The order of the low levels of He₂H₃⁵⁺ (trigonal bipyramid, R = 1.5 bohr)

Two electrons move in the continuum around fixed nuclei: He(1) and He(2) are the poles of a trigonal bipyramid with every edge R, and H(1), H(2) and H(3) go round its equator, where R = 1.5. In atomic units Ĥ = h₁ + h₂ + 1/r₁₂, with h = −∇²/2 − 2/r_He(1) − 2/r_He(2) − 1/r_H(1) − 1/r_H(2) − 1/r_H(3). Energies omit the nuclear repulsion, 3·1/1.5 + 6·2/1.5 + 4/2.449 ≈ 11.633. The point group is D3h, with He(1) at (0, 0, 1.22) and H(1) at (0.87, 0, 0) and the others placed by symmetry. Levels are numbered 1¹A₁′, 2¹A₁′, … in each sector. How much of their order can be proved?

Bounds are rounded outwards (lower ones down, upper ones up). Gaps come from the printed numbers.

The states of h below −1.21 are counted by the eigenvalues above 1 of its Birman–Schwinger kernel. Expanding that in 1925 Sturmians, with a bound on the rest, shows that eigenvalue number 28 is at most 0.974, so there are only 27: 6×a₁′ + 4×a₂″ + 5×e′ + 3×e″ + a₂′. Gaussian orbitals |i⟩ approximate those, and a₂″ + a₁′ + e′ + e″ more allow for correlation. Bounds on their residuals prove h ≥ Σ eᵢ|i⟩⟨i| − 1.21(1 − P), where P projects on all 33. These are the main ones used below, with their radius about the centre of charge, their mean inverse distance from each kind of centre (which shows where they sit) and their e:

orbital | √⟨r²⟩ | ⟨1/r_He(1)⟩ | ⟨1/r_H(1)⟩ | e
1a₁′ | 1.12 | 1.02 | 0.90 | −5.331
1a₂″ | 1.36 | 1.30 | 0.69 | −4.726
2a₁′ | 1.43 | 1.07 | 0.81 | −3.560
1e′ | 1.39 | 0.64 | 0.91 | −3.530
3a₁′ | 2.2 | 0.53 | 0.56 | −2.507
1e″ | 1.9 | 0.61 | 0.57 | −2.426
2e′ | 2.0 | 0.49 | 0.62 | −2.213
2a₂″ | 2.6 | 0.54 | 0.44 | −2.118

Without repulsion a configuration has its bare energy, the sum of its e. A state with an electron outside P is only known to lie above −5.331 − 1.21 = −6.541, a ceiling on every bound from these orbitals. Bazley's projection restores part of the repulsion: by Cauchy–Schwarz, 1/r₁₂ is at least the operator that is (Q r₁₂ Q)⁻¹ on a set Q of configurations and 0 elsewhere, so that replacement lowers every level. Here Q holds all 1089 products, and the true Ĥ in the same space gives upper bounds (29 s). Each gap is relative to the level's distance below the one-electron ion at −5.329.

level | leading configuration (uncertified) | its bare energy | lower | upper | gap
1¹A₁′ | (1a₁′)² 94% | −5.331 − 5.331 = −10.662 | −9.893 | −9.860 | 0.73%
1³A₂″ | 1a₁′ 1a₂″ 99% | −5.331 − 4.726 = −10.057 | −9.534 | −9.521 | 0.31%
1¹A₂″ | 1a₁′ 1a₂″ 95% | −5.331 − 4.726 = −10.057 | −9.103 | −9.008 | 2.6%
2¹A₁′ | (1a₂″)² 77% | −4.726 − 4.726 = −9.452 | −8.721 | −8.657 | 1.9%
1³A₁′ | 1a₁′ 2a₁′ 99% | −5.331 − 3.560 = −8.891 | −8.275 | −8.242 | 1.1%
1³E′ | 1a₁′ 1e′ 99% | −5.331 − 3.530 = −8.861 | −8.272 | −8.248 | 0.82%
1¹E′ | 1a₁′ 1e′ 96% | −5.331 − 3.530 = −8.861 | −8.136 | −8.075 | 2.2%
3¹A₁′ | 1a₁′ 2a₁′ 80% | −5.331 − 3.560 = −8.891 | −8.026 | −7.878 | 5.8%
2³A₂″ | 1a₂″ 2a₁′ 98% | −4.726 − 3.560 = −8.286 | −7.743 | −7.713 | 1.3%
1¹E″ | 1a₂″ 1e′ 90% | −4.726 − 3.530 = −8.256 | −7.680 | −7.654 | 1.1%
1³E″ | 1a₂″ 1e′ 97% | −4.726 − 3.530 = −8.256 | −7.679 | −7.655 | 1.0%
2¹A₂″ | 1a₂″ 2a₁′ 88% | −4.726 − 3.560 = −8.286 | −7.435 | −7.297 | 7.0%
2³A₁′ | 1a₁′ 3a₁′ 98% | −5.331 − 2.507 = −7.838 | −7.373 | −7.359 | 0.69%
4¹A₁′ | 1a₁′ 3a₁′ 94% | −5.331 − 2.507 = −7.838 | −7.325 | −7.292 | 1.7%
2³E″ | 1a₁′ 1e″ 96% | −5.331 − 2.426 = −7.757 | −7.238 | −7.215 | 1.2%
2¹E″ | 1a₁′ 1e″ 86% | −5.331 − 2.426 = −7.757 | −7.176 | −7.126 | 2.8%
2³E′ | 1a₁′ 2e′ 97% | −5.331 − 2.213 = −7.544 | −7.058 | −7.038 | 1.2%
2¹E′ | 1a₁′ 2e′ 94% | −5.331 − 2.213 = −7.544 | −7.055 | −7.033 | 1.3%
3³A₂″ | 1a₁′ 2a₂″ 93% | −5.331 − 2.118 = −7.449 | −7.053 | −7.031 | 1.3%
3¹A₂″ | 1a₁′ 2a₂″ 82% | −5.331 − 2.118 = −7.449 | −7.046 | −7.018 | 1.7%

The same calculation puts every other level at −6.835 or above, so exactly 7·1 + 4·2 + 5·3 + 4·6 = 54 states lie lower, counting each level's spin and spatial degeneracy. The proved order is 1¹A₁′ < 1³A₂″ < 1¹A₂″ < 2¹A₁′ < {1³A₁′, 1³E′} < 1¹E′ < 3¹A₁′ < 2³A₂″ < {1¹E″, 1³E″} < {2¹A₂″, 2³A₁′, 4¹A₁′} < 2³E″ < 2¹E″ < {2³E′, 2¹E′, 3³A₂″, 3¹A₂″}, with chains of overlapping enclosures in braces. Within braces, 2³A₁′ lies below 4¹A₁′. Repulsion puts 1³E″ below 2¹A₂″, although 1a₂″ 1e′ starts 0.030 above 1a₂″ 2a₁′.

Separate Temple–Lehmann bounds with correlated Gaussians narrow 1¹A₁′ to [−9.864047, −9.863937], 1³A₂″ to [−9.5227607, −9.5227368] and 1¹A₂″ to [−9.0231109, −9.0230363].

Where one configuration makes up at least half of both a triplet and a singlet of the same symmetry, the best of these enclosures test Hund's rule. The means are those of the pure configuration in each spin:

configuration | levels | ⟨r₁₂⟩ | ⟨1/r₁₂⟩ | singlet − triplet | lower level
1a₁′ 1a₂″ | 1³A₂″, 1¹A₂″ | 2.05, 1.16 | 0.546, 1.15 | [0.4996259, 0.4997244] | triplet
1a₁′ 2a₁′ | 1³A₁′, 3¹A₁′ | 1.72, 1.59 | 0.659, 0.946 | [0.216, 0.397] | triplet
1a₁′ 1e′ | 1³E′, 1¹E′ | 1.82, 1.51 | 0.627, 0.849 | [0.112, 0.197] | triplet
1a₂″ 2a₁′ | 2³A₂″, 2¹A₂″ | 2.13, 1.41 | 0.574, 1.04 | [0.278, 0.446] | triplet
1a₂″ 1e′ | 1³E″, 1¹E″ | 1.84, 1.82 | 0.618, 0.672 | [−0.025, 0.025] | undecided
1a₁′ 3a₁′ | 2³A₁′, 4¹A₁′ | 2.30, 2.25 | 0.500, 0.596 | [0.034, 0.081] | triplet
1a₁′ 1e″ | 2³E″, 2¹E″ | 2.10, 2.07 | 0.558, 0.631 | [0.039, 0.112] | triplet
1a₁′ 2e′ | 2³E′, 2¹E′ | 2.19, 2.17 | 0.527, 0.565 | [−0.017, 0.025] | undecided
1a₁′ 2a₂″ | 3³A₂″, 3¹A₂″ | 2.67, 2.65 | 0.449, 0.508 | [−0.015, 0.035] | undecided